Confinement by zero-point motion across flat valleys

(a) A particle in four dimensions has H = −∇² + V with V = 8x²z² + x²u²/2 + 2y²u² + 2z²u² (ħ²/2m = 1). E₀ is its lowest energy. V vanishes along every axis. Show that the spectrum is discrete all the same, and enclose E₀.
(b) As in (a), with V = 8x²z² + x²u²/2 + 2y²u² + 8z²u².
(c) As in (a), with V = 8x²z² + x²u²/2 + 2y²u² + 18z²u².

Bounds are rounded outwards (lower ones down, upper ones up), and the constant 1.018 is rounded down. Percentage gaps come from the rounded numbers as printed.

(a) Split each term 2kx²y² of V into equal halves. One borrows a share s of y's kinetic energy, with −s∂²/∂y² + kx²y² ≥ √(sk)|x|, and the other borrows likewise from x. What is left separates, and −μ∂²/∂x² + g|x| ≥ 1.018(μg²)^(1/3) by the first zero of Ai′. That operator has a discrete spectrum, so H has too.

Let x lend 1/4, y lend 25/36, z lend 1/4 and u lend 1/9 to each term that contains it. Then
  x: μ = 1 − 2(1/4) = 1/2, g = √((1/4)·4) + √((1/9)·(1/4)) = 1 + 1/6 = 7/6, μg² = 49/72
  y: μ = 1 − (25/36) = 11/36, g = √((1/9)·1) = 1/3, μg² = 11/324
  z: μ = 1 − 2(1/4) = 1/2, g = √((1/4)·4) + √((1/9)·1) = 1 + 1/3 = 4/3, μg² = 8/9
  u: μ = 1 − 3(1/9) = 2/3, g = √((1/4)·(1/4)) + √((25/36)·1) + √((1/4)·1) = 1/4 + 5/6 + 1/2 = 19/12, μg² = 361/216
so E₀ ≥ 1.018[(49/72)^(1/3) + (11/324)^(1/3) + (8/9)^(1/3) + (361/216)^(1/3)] > 3.41.

Upper bound. Let ψ² be Gaussian with variances (α, β, δ, ε) and mean 0, so that its kinetic energy is 1/(4α) + 1/(4β) + 1/(4δ) + 1/(4ε). Here ⟨V⟩ = 8αδ + αε/2 + 2βε + 2δε. With α = 1/3, β = 2/3, δ = 1/3 and ε = 1/3, E₀ ≤ (3/4 + 3/8 + 3/4 + 3/4) + (8/9 + 1/18 + 4/9 + 2/9) = 305/72 < 4.24.

So 3.41 ≤ E₀ ≤ 4.24, a gap of 20% of the upper bound.

(b) Let x lend 4/25, y lend 16/25, z lend 9/25 and u lend 4/25 to each term that contains it. Then
  x: μ = 1 − 2(4/25) = 17/25, g = √((9/25)·4) + √((4/25)·(1/4)) = 6/5 + 1/5 = 7/5, μg² = 833/625
  y: μ = 1 − (16/25) = 9/25, g = √((4/25)·1) = 2/5, μg² = 36/625
  z: μ = 1 − 2(9/25) = 7/25, g = √((4/25)·4) + √((4/25)·4) = 4/5 + 4/5 = 8/5, μg² = 448/625
  u: μ = 1 − 3(4/25) = 13/25, g = √((4/25)·(1/4)) + √((16/25)·1) + √((9/25)·4) = 1/5 + 4/5 + 6/5 = 11/5, μg² = 1573/625
so E₀ ≥ 1.018[(833/625)^(1/3) + (36/625)^(1/3) + (448/625)^(1/3) + (1573/625)^(1/3)] > 3.80.

Upper bound. Here ⟨V⟩ = 8αδ + αε/2 + 2βε + 8δε. With α = 2/5, β = 3/5, δ = 1/5 and ε = 3/10, E₀ ≤ (5/8 + 5/12 + 5/4 + 5/6) + (16/25 + 3/50 + 9/25 + 12/25) = 933/200 < 4.67.

So 3.80 ≤ E₀ ≤ 4.67, a gap of 19% of the upper bound.

(c) Let x lend 4/25, y lend 9/25, z lend 9/25 and u lend 4/25 to each term that contains it. Then
  x: μ = 1 − 2(4/25) = 17/25, g = √((9/25)·4) + √((4/25)·(1/4)) = 6/5 + 1/5 = 7/5, μg² = 833/625
  y: μ = 1 − (9/25) = 16/25, g = √((4/25)·1) = 2/5, μg² = 64/625
  z: μ = 1 − 2(9/25) = 7/25, g = √((4/25)·4) + √((4/25)·9) = 4/5 + 6/5 = 2, μg² = 28/25
  u: μ = 1 − 3(4/25) = 13/25, g = √((4/25)·(1/4)) + √((9/25)·1) + √((9/25)·9) = 1/5 + 3/5 + 9/5 = 13/5, μg² = 2197/625
so E₀ ≥ 1.018[(833/625)^(1/3) + (64/625)^(1/3) + (28/25)^(1/3) + (2197/625)^(1/3)] > 4.20.

Upper bound. Here ⟨V⟩ = 8αδ + αε/2 + 2βε + 18δε. With α = 2/5, β = 4/5, δ = 1/5 and ε = 1/5, E₀ ≤ (5/8 + 5/16 + 5/4 + 5/4) + (16/25 + 1/25 + 8/25 + 18/25) = 2063/400 < 5.16.

So 4.20 ≤ E₀ ≤ 5.16, a gap of 19% of the upper bound.